How low can the lattice energy of rigid-ion Ag₂SiF₆ be, over all crystal structures?

Ions are modelled as classical hard spheres with central point charges: Ag⁺ of radius 1.15 Å, Si⁴⁺ of radius 0.35 Å and F⁻ of radius 1.35 Å. Two ions that don't overlap have the energy Z_i Z_j/r, with r in Å, so the unit is e²/(4πε₀ Å), about 14.4 eV. The radii only define a model, which needn't reproduce a real compound. Bound E₀, the infimum of the Ewald energy per formula unit over all periodic arrangements with the composition Ag₂SiF₆, at any density and with any cell.

Bounds are rounded outwards (lower ones down, upper ones up), and the separate crystals' energies up. Gaps come from the printed bounds, as does the final percentage saved, which is rounded up.

Onsager spreads each charge over its ion's surface. By Newton's theorem no pair energy changes, and the total with the self-energies Z²/(2R) is a nonnegative field energy. So E₀ ≥ −(2/1.15 + 16/0.35 + 6/1.35)/2 ≈ −(1.7391 + 45.7143 + 4.4444)/2 ≥ −26.0. Shells of like sign may overlap, since that only lowers their repulsion. So the cations' shells can grow by δ if the anions' shrink by δ. The best δ solves 2/(1.15 + δ)² + 16/(0.35 + δ)² = 6/(1.35 − δ)², and δ = 0.71 gives E₀ ≥ −(2/1.86 + 16/1.06 + 6/0.64)/2 ≈ −(1.0753 + 15.0943 + 9.375)/2 ≥ −12.78.

The contact distances are Ag–Ag 2.3, Ag–Si 1.5, Ag–F 2.5, Si–Si 0.7, Si–F 1.7, F–F 2.7, and the radius ratios are 0.85 and 0.26. Each structure type (or its antitype) below has its free parameters tuned within a range and is shrunk until ions touch. Only the nearest shells are listed.
type | F around Ag | F around Si | touching, to 0.5% | volume (Å³) | E, at most
K₂PtCl₆ | 12 at 3.14, 12 at 5.17 | 6 at 1.91, 24 at 5.08 | F–F | 173 | −8.40
The first is Fm-3m with a = 8.839, Ag at (1/4, 1/4, 1/4), Si at (0, 0, 0), F at (0.216, 0, 0). Separate crystals, 2 AgF (CsCl type, −0.705 each) + SiF₄ (SiF₄ type, −7.505), give −8.91, which is lower.
The K₂PtCl₆ type lies 4.38 above the better smearing bound. No shells overlap in it, so all of that is field energy.

More generally, replace each pair energy by a smooth h_ij(r) that is no larger beyond contact. If the matrix of Fourier transforms ĥ_ij(k) is positive semidefinite, the sum of h over all pairs and self-pairs is a sum of squares over k, so E₀ ≥ −[2h_AgAg(0) + h_SiSi(0) + 6h_FF(0)]/2. A semidefinite program takes h_ij as a Gaussian-smoothed pair energy plus a polynomial in r² times a Gaussian, and interval arithmetic verifies it. Its dual is the relaxed optimum, a set of neighbour shells (uncertified, and counted only above 0.02 neighbours) that no crystal need have. Gaps are relative to the best lattice energy found.
method | F touching Ag | F touching Si | h_AgAg(0), h_SiSi(0), h_FF(0) | lower bound | gap | seconds (per Gaussian width)
ionic radii | – | – | 0.870, 45.714, 0.741 | −26.0 | 192% | –
shifted radii | – | – | 0.538, 15.094, 1.563 | −12.78 | 43% | –
degree 3 | 0 | 8.21 | 0.477, 10.281, 1.554 | −10.28 | 15% | 0.4
degree 7 | 1.85 | 7.41 | 0.432, 10.446, 1.461 | −10.04 | 13% | 0.7
degree 15 | 1.8 | 7.36 | 0.429, 10.413, 1.461 | −10.02 | 12% | 1.9
degree 23 | 1.8 | 7.36 | 0.429, 10.412, 1.461 | −10.02 | 12% | 2.9
So −10.02 ≤ E₀ ≤ −8.91.

nearest shells | relaxed optimum | K₂PtCl₆ type
Ag around Ag | 0.37 at 6.18, 164 at 8.87 | 6 at 4.42, 12 at 6.25
Si around Ag | 1.18 at 4.30, 1.51 at 5.32 | 4 at 3.83, 12 at 7.33
F around Ag | 1.8 at 2.50, 6.42 at 4.60 | 12 at 3.14, 12 at 5.17
Si around Si | 5.17 at 3.54, 9.93 at 4.45 | 12 at 6.25, 6 at 8.84
F around Si | 7.36 at 1.70, 36.3 at 3.81 | 6 at 1.91, 24 at 5.08
F around F | 11.7 at 2.70, 16.9 at 4.23 | 4 at 2.70, 4 at 3.55
Without the hard cores between like charges, the bound falls to −11.49, and the optimum has F–F pairs at 1.71.

So forming Ag₂SiF₆ from the separate crystals above can save at most 13% of their lattice energy.